Checking a proposed bound for the Majorana–Hubbard model on two tetrahedra that share an edge

The γᵢ are Hermitian, with γᵢγⱼ + γⱼγᵢ = 2δᵢⱼ, and act on 8 states, of both fermion parities. A string is a Hermitian product such as iγ₁γ₂, and squares to 1. A bound on the lowest eigenvalue E₀ is claimed by adding the numbered lines. Is the proof sound, and is the claim true?
  (a) H = iγ₁γ₂ + iγ₁γ₃ + iγ₁γ₄ + iγ₂γ₃ + iγ₂γ₄ + iγ₃γ₄ − iγ₃γ₅ + iγ₃γ₆ + iγ₄γ₅ + iγ₄γ₆ + iγ₅γ₆ − 2γ₁γ₃γ₅γ₆
    (1) iγ₁γ₃ + iγ₅γ₆ − 2γ₁γ₃γ₅γ₆ ≥ −2, as the strings commute, and their product keeps the three terms from all being negative
    (2) iγ₁γ₂ ≥ −1
    (3) iγ₂γ₃ − iγ₃γ₅ + iγ₃γ₆ ≥ −√3, as these anticommute
    (4) iγ₁γ₄ + iγ₂γ₄ + iγ₃γ₄ + iγ₄γ₅ + iγ₄γ₆ ≥ −√5, as these anticommute
    Claim: E₀ ≥ −3 − √3 − √5
  (b) H = iγ₁γ₂ + iγ₁γ₃ + iγ₁γ₄ + iγ₂γ₃ + iγ₂γ₄ + iγ₃γ₄ + iγ₃γ₅ + 2iγ₃γ₆ + 2iγ₄γ₅ + iγ₄γ₆ + iγ₅γ₆ − γ₂γ₃γ₅γ₆
    (1) iγ₂γ₃ + iγ₅γ₆ − γ₂γ₃γ₅γ₆ ≥ −1, as one term is frustrated
    (2) iγ₁γ₂ ≥ −1
    (3) iγ₁γ₃ + iγ₃γ₅ + 2iγ₃γ₆ ≥ −√6, as these anticommute
    (4) iγ₁γ₄ + iγ₂γ₄ + iγ₃γ₄ + 2iγ₄γ₅ + iγ₄γ₆ ≥ −2√2, as these anticommute
    Claim: E₀ ≥ −2 − 2√2 − √6
  (c) H = 2iγ₁γ₂ + iγ₁γ₃ + iγ₁γ₄ + iγ₂γ₃ + 3iγ₂γ₄ + 2iγ₃γ₄ + iγ₃γ₅ + iγ₃γ₆ + iγ₄γ₅ + iγ₄γ₆ + iγ₅γ₆ + 3γ₂γ₃γ₄γ₅
    (1) iγ₂γ₃ + iγ₄γ₅ + 3γ₂γ₃γ₄γ₅ ≥ −3, as one term is frustrated
    (2) 2iγ₁γ₂ + iγ₁γ₄ + 3iγ₂γ₄ ≥ −√14, as these anticommute
    (3) iγ₁γ₃ + 2iγ₃γ₄ + iγ₃γ₅ + iγ₃γ₆ ≥ −√7, as these anticommute
    (4) iγ₄γ₆ + iγ₅γ₆ ≥ −√2, as these anticommute
    Claim: E₀ ≥ −3 − √2 − √7 − √14

Proved bounds are rounded outwards (lower ones down, upper ones up). Percentages come from the rounded numbers as printed.

(a) Line by line:
(1) (iγ₁γ₃)(iγ₅γ₆) = −γ₁γ₃γ₅γ₆, so when the first two terms are negative the third is positive. The cheapest term to give up leaves −2.
(2) (iγ₁γ₂)² = 1, so the minimum is −1.
(3) (iγ₂γ₃ − iγ₃γ₅ + iγ₃γ₆)² = 3, so the minimum is −√3.
(4) (iγ₁γ₄ + iγ₂γ₄ + iγ₃γ₄ + iγ₄γ₅ + iγ₄γ₆)² = 5, so the minimum is −√5.
The left sides add up to H. So the proof is sound, and E₀ ≥ −3 − √3 − √5 ≥ −6.9682.

For an upper bound, start from the state with iγ₂γ₄ = iγ₁γ₅ = iγ₃γ₆ = −1. With c = cos θ and s = sin θ, U = exp(iθG/2) has U†PU = cP + i·sPG if P anticommutes with G. Apply U in turn for
  G = iγ₂γ₅, c₁ = 4/5, s₁ = −3/5
  G = iγ₅γ₆, c₂ = 21/29, s₂ = 20/29
  G = iγ₄γ₆, c₃ = 12/13, s₃ = −5/13
  G = γ₁γ₃γ₄γ₆, c₄ = 24/25, s₄ = −7/25
Only products of the fixed strings have nonzero means in the starting state, so ⟨iγ₁γ₂⟩ = s₁c₄ + c₁c₂s₄ = −2676/3625, ⟨iγ₁γ₃⟩ = 0, ⟨iγ₁γ₄⟩ = c₁s₂s₃ = −80/377, ⟨iγ₂γ₃⟩ = s₂s₄ = −28/145, ⟨iγ₂γ₄⟩ = −c₁c₃c₄ + s₁c₂c₃s₄ = −28116/47125, ⟨iγ₃γ₄⟩ = c₂s₃ = −105/377, ⟨iγ₃γ₅⟩ = s₂c₄ = 96/145, ⟨iγ₃γ₆⟩ = −c₂c₃ = −252/377, ⟨iγ₄γ₅⟩ = s₁c₂c₃c₄ + c₁c₃s₄ = −27888/47125, ⟨iγ₄γ₆⟩ = s₁s₂ = −12/29, ⟨iγ₅γ₆⟩ = −s₁c₂s₃c₄ − c₁s₃s₄ = −2324/9425, ⟨γ₁γ₃γ₅γ₆⟩ = c₁c₃c₄ − s₁c₂c₃s₄ = 28116/47125. This gives ⟨H⟩ = −2676/3625 − 80/377 − 28/145 − 28116/47125 − 105/377 − 96/145 − 252/377 − 27888/47125 − 12/29 − 2324/9425 − 2·(28116/47125) ≤ −5.7945.

Hence −6.9682 ≤ E₀ ≤ −5.7945, a gap of 20% of the trial energy's depth below the spectrum's mean (at 0). Numerically (uncertified) E₀ ≈ −5.9034, so the lower bound has 91% of the slack.

(b) Line by line:
(1) (iγ₂γ₃)(iγ₅γ₆) = −γ₂γ₃γ₅γ₆, so when the first two terms are negative the third is positive. The cheapest term to give up leaves −1.
(2) (iγ₁γ₂)² = 1, so the minimum is −1.
(3) (iγ₁γ₃ + iγ₃γ₅ + 2iγ₃γ₆)² = 6, so the minimum is −√6.
(4) (iγ₁γ₄ + iγ₂γ₄ + iγ₃γ₄ + 2iγ₄γ₅ + iγ₄γ₆)² = 8, so the minimum is −2√2.
The left sides add up to H. So the proof is sound, and E₀ ≥ −2 − 2√2 − √6 ≥ −7.2780.

For an upper bound, start from the state with iγ₁γ₂ = iγ₄γ₅ = iγ₃γ₆ = −1. Apply U in turn for
  G = iγ₄γ₆, c₁ = 15/17, s₁ = −8/17
  G = iγ₁γ₃, c₂ = 24/25, s₂ = −7/25
Then ⟨iγ₁γ₂⟩ = −c₂ = −24/25, ⟨iγ₁γ₃⟩ = ⟨iγ₂γ₄⟩ = ⟨iγ₃γ₅⟩ = ⟨iγ₄γ₆⟩ = 0, ⟨iγ₁γ₄⟩ = ⟨γ₂γ₃γ₅γ₆⟩ = −s₁s₂ = −56/425, ⟨iγ₂γ₃⟩ = s₂ = −7/25, ⟨iγ₃γ₄⟩ = s₁c₂ = −192/425, ⟨iγ₃γ₆⟩ = −c₁c₂ = −72/85, ⟨iγ₄γ₅⟩ = −c₁ = −15/17, ⟨iγ₅γ₆⟩ = s₁ = −8/17. This gives ⟨H⟩ = −24/25 − 56/425 − 7/25 − 192/425 + 2·(−72/85) + 2·(−15/17) − 8/17 + 56/425 = −2389/425 ≤ −5.6211.

Hence −7.2780 ≤ E₀ ≤ −5.6211, a gap of 29% of the trial energy's depth below the spectrum's mean (at 0). Numerically E₀ ≈ −5.7360, so the lower bound has 93% of the slack.

(c) Line by line:
(1) (iγ₂γ₃)(iγ₄γ₅) = −γ₂γ₃γ₄γ₅, so when the first two terms are negative the third is negative too. The least value is −5, not −3.
(2) (2iγ₁γ₂ + iγ₁γ₄ + 3iγ₂γ₄)² = 14, so the minimum is −√14.
(3) (iγ₁γ₃ + 2iγ₃γ₄ + iγ₃γ₅ + iγ₃γ₆)² = 7, so the minimum is −√7.
(4) (iγ₄γ₆ + iγ₅γ₆)² = 2, so the minimum is −√2.
The left sides add up to H. With line (1) corrected, the argument proves only E₀ ≥ −5 − √14 − √7 − √2 = −5 − √2 − √7 − √14 ≥ −12.8017, against the claimed −3 − √2 − √7 − √14 ≈ −10.8016.

For an upper bound, start from the uniform mixture with iγ₂γ₄ = −1, iγ₃γ₅ = 1. Apply U in turn for
  G = iγ₂γ₃, c₁ = 21/29, s₁ = 20/29
  G = iγ₃γ₄, c₂ = 21/29, s₂ = −20/29
  G = γ₁γ₃γ₄γ₅, c₃ = 12/13, s₃ = 5/13
  G = iγ₂γ₆, c₄ = 24/25, s₄ = −7/25
Then ⟨iγ₁γ₂⟩ = −s₃c₄ = −24/65, ⟨iγ₁γ₃⟩ = ⟨iγ₁γ₄⟩ = 0, ⟨iγ₂γ₃⟩ = c₁s₂c₃c₄ = −24192/54665, ⟨iγ₂γ₄⟩ = −c₁c₂c₃c₄ = −127008/273325, ⟨iγ₃γ₄⟩ = −s₁ = −20/29, ⟨iγ₃γ₅⟩ = c₁c₂ = 441/841, ⟨iγ₃γ₆⟩ = −c₁s₂c₃s₄ = −7056/54665, ⟨iγ₄γ₅⟩ = c₁s₂ = −420/841, ⟨iγ₄γ₆⟩ = c₁c₂c₃s₄ = −37044/273325, ⟨iγ₅γ₆⟩ = s₁c₃s₄ = −336/1885, ⟨γ₂γ₃γ₄γ₅⟩ = −c₃c₄ = −288/325. This gives ⟨H⟩ = 2·(−24/65) − 24192/54665 + 3·(−127008/273325) + 2·(−20/29) + 441/841 − 7056/54665 − 420/841 − 37044/273325 − 336/1885 + 3·(−288/325) ≤ −7.0307. That does not contradict the claim.

On any set of mutually anticommuting strings P, Σ⟨P⟩² ≤ 1, because the operator Σ⟨P⟩P has the mean Σ⟨P⟩² and squares to that same number. These inequalities can be added with weights. The weighted sets
  2 × {iγ₁γ₂, iγ₂γ₃, iγ₂γ₄}
  3 × {iγ₁γ₂, iγ₁γ₃, iγ₁γ₄, γ₂γ₃γ₄γ₅}
  2 × {iγ₁γ₃, iγ₂γ₃, iγ₃γ₄, iγ₃γ₅, iγ₃γ₆}
  4 × {iγ₁γ₄, iγ₂γ₄, iγ₃γ₄, iγ₄γ₅, iγ₄γ₆}
  3 × {iγ₃γ₆, iγ₄γ₆, iγ₅γ₆, γ₂γ₃γ₄γ₅}
add up to 5⟨iγ₁γ₂⟩² + 5⟨iγ₁γ₃⟩² + 7⟨iγ₁γ₄⟩² + 4⟨iγ₂γ₃⟩² + 6⟨iγ₂γ₄⟩² + 6⟨iγ₃γ₄⟩² + 2⟨iγ₃γ₅⟩² + 5⟨iγ₃γ₆⟩² + 4⟨iγ₄γ₅⟩² + 7⟨iγ₄γ₆⟩² + 3⟨iγ₅γ₆⟩² + 6⟨γ₂γ₃γ₄γ₅⟩² ≤ 14. By Cauchy–Schwarz, with each squared coupling divided by its coefficient in that sum,
  ⟨H⟩² ≤ 14·(4/5 + 1/5 + 1/7 + 1/4 + 9/6 + 4/6 + 1/2 + 1/5 + 1/4 + 1/7 + 1/3 + 9/6) = 454/5,
so E₀ ≥ −9.5290. The claim is true, though its proof was not sound.

Hence −9.5290 ≤ E₀ ≤ −7.0307, a gap of 36% of the trial energy's depth below the spectrum's mean (at 0). Numerically E₀ ≈ −7.8431, so the lower bound has 67% of the slack.